Two equal rooms joined by two doors

The hard box 0 < x < 16, 0 < y < 9 has a thin hard wall at x = 8, open for 1 < y < 2 and 4 < y < 6. Bound the lowest levels of the continuum −∇².

Bounds, including those on the lowest level's shift, are rounded outwards (lower ones down, upper ones up). Gaps and the shift come from the printed numbers.

Without the wall, the first levels are 337π²/20736 = 0.1604 and 145π²/5184 = 0.27606. With the doors shut, the first is 145π²/5184 = 0.27606. At energy E, the mode sin qy with q = mπ/9 has κ = √(q² − E), and with unit value at the wall and zero at both ends, its slope drops there by D = 2κ coth 8κ.

Weinstein's method lowers the levels by relaxing ψ = 0 on the wall to the single condition ∫gψ dy = 0. Take g = 1 on (0, 0.75), 3 on (0.75, 1), 4 on (2, 2.25), 4 on (2.25, 3.75), 11 on (3.75, 4), 12 on (6, 6.25) and 2 on (6.25, 9), so that G = ∫g sin qy dy = [1 + 2 cos(3q/4) − 3 cos(q) + 4 cos(2q) + 7 cos(15q/4) − 11 cos(4q) + 12 cos(6q) − 10 cos(25q/4) − 2 cos(9q)]/q. At E = 0.258:

m | κ | D | G | G²/D ≤
1 | 0.36899i | −3.844 | 13.792 | −49.48
2 | 0.47894 | 0.9588 | 1.179 | 1.45
3 | 0.9158 | 1.832 | 3.634 | 7.21
4 | 1.3006 | 2.601 | −5.404 | 11.23
5 | 1.670 | 3.340 | −3.732 | 4.18
6 | 2.032 | 4.064 | 3.504 | 3.03
7 | 2.390 | 4.780 | 4.957 | 5.15
8 | 2.746 | 5.492 | −3.317 | 2.01
9 | 3.1003 | 6.201 | 2.376 | 0.92
10 | 3.4535 | 6.907 | 3.195 | 1.48

The later terms add at most 9.89, for a total of at most −2.93. A negative total means that the constraint removes the one level below E, so λ₁ ≥ 0.258. From above, let ψ solve −∇²ψ = Eψ in each room. Across the doors it is piecewise linear, with 0 at the ends and 2 at 1.5, 6 at 4.5, 6 at 5 and 5 at 5.5. Its transform is F = [−4 sin(q) + 8 sin(3q/2) − 4 sin(2q) − 12 sin(4q) + 12 sin(9q/2) + 2 sin(5q) + 8 sin(11q/2) − 10 sin(6q)]/q². At E = 0.264:

m | κ | D | F | F²D ≤
1 | 0.377032i | −5.985 | 8.781 | −461.4
2 | 0.47264 | 0.9463 | −1.749 | 2.9
3 | 0.9125 | 1.825 | −5.716 | 59.7
4 | 1.2983 | 2.597 | 5.046 | 66.2
5 | 1.668 | 3.336 | 4.685 | 73.3
6 | 2.0304 | 4.061 | −4.3435 | 76.7
7 | 2.389 | 4.778 | −2.302 | 25.4
8 | 2.745 | 5.490 | 2.495 | 34.2
9 | 3.0993 | 6.199 | −0.405 | 1.1
10 | 3.4526 | 6.905 | −2.285 | 36.1

The later terms add at most 61.9, for a total of at most −23.9. This has the sign of ∫|∇ψ|² − Eψ², so λ₁ ≤ 0.264. With several functions of each kind the sums become matrices, whose negative eigenvalues count the levels. The first row below starts afresh, with a constant g on each piece of wall and a single hat function in each door, and later rows subdivide these, most finely near the wall's tips. Levels that the first row already fixes to within 0.05% are left out.

functions g, ψ | λ₁ | λ₃ | λ₅ | λ₁'s gap/shift | time
3, 2 | 0.251 to 0.266 | 0.609 to 0.638 | 0.649 to 0.694 | 101% | 0.1 s
13, 8 | 0.2601 to 0.2623 | 0.6343 to 0.6361 | 0.6723 to 0.6802 | 15% | 0.2 s
24, 16 | 0.26094 to 0.26147 | 0.6350 to 0.6355 | 0.6752 to 0.6773 | 3.6% | 0.3 s
49, 36 | 0.261180 to 0.261226 | 0.6352 to 0.6353 | 0.6761 to 0.6764 | 0.31% | 0.6 s

The shift of λ₁ from the shut room is 0.01483 to 0.01488, and the table divides by the first. This shift is also the splitting from the lowest odd state, since that ignores the doors.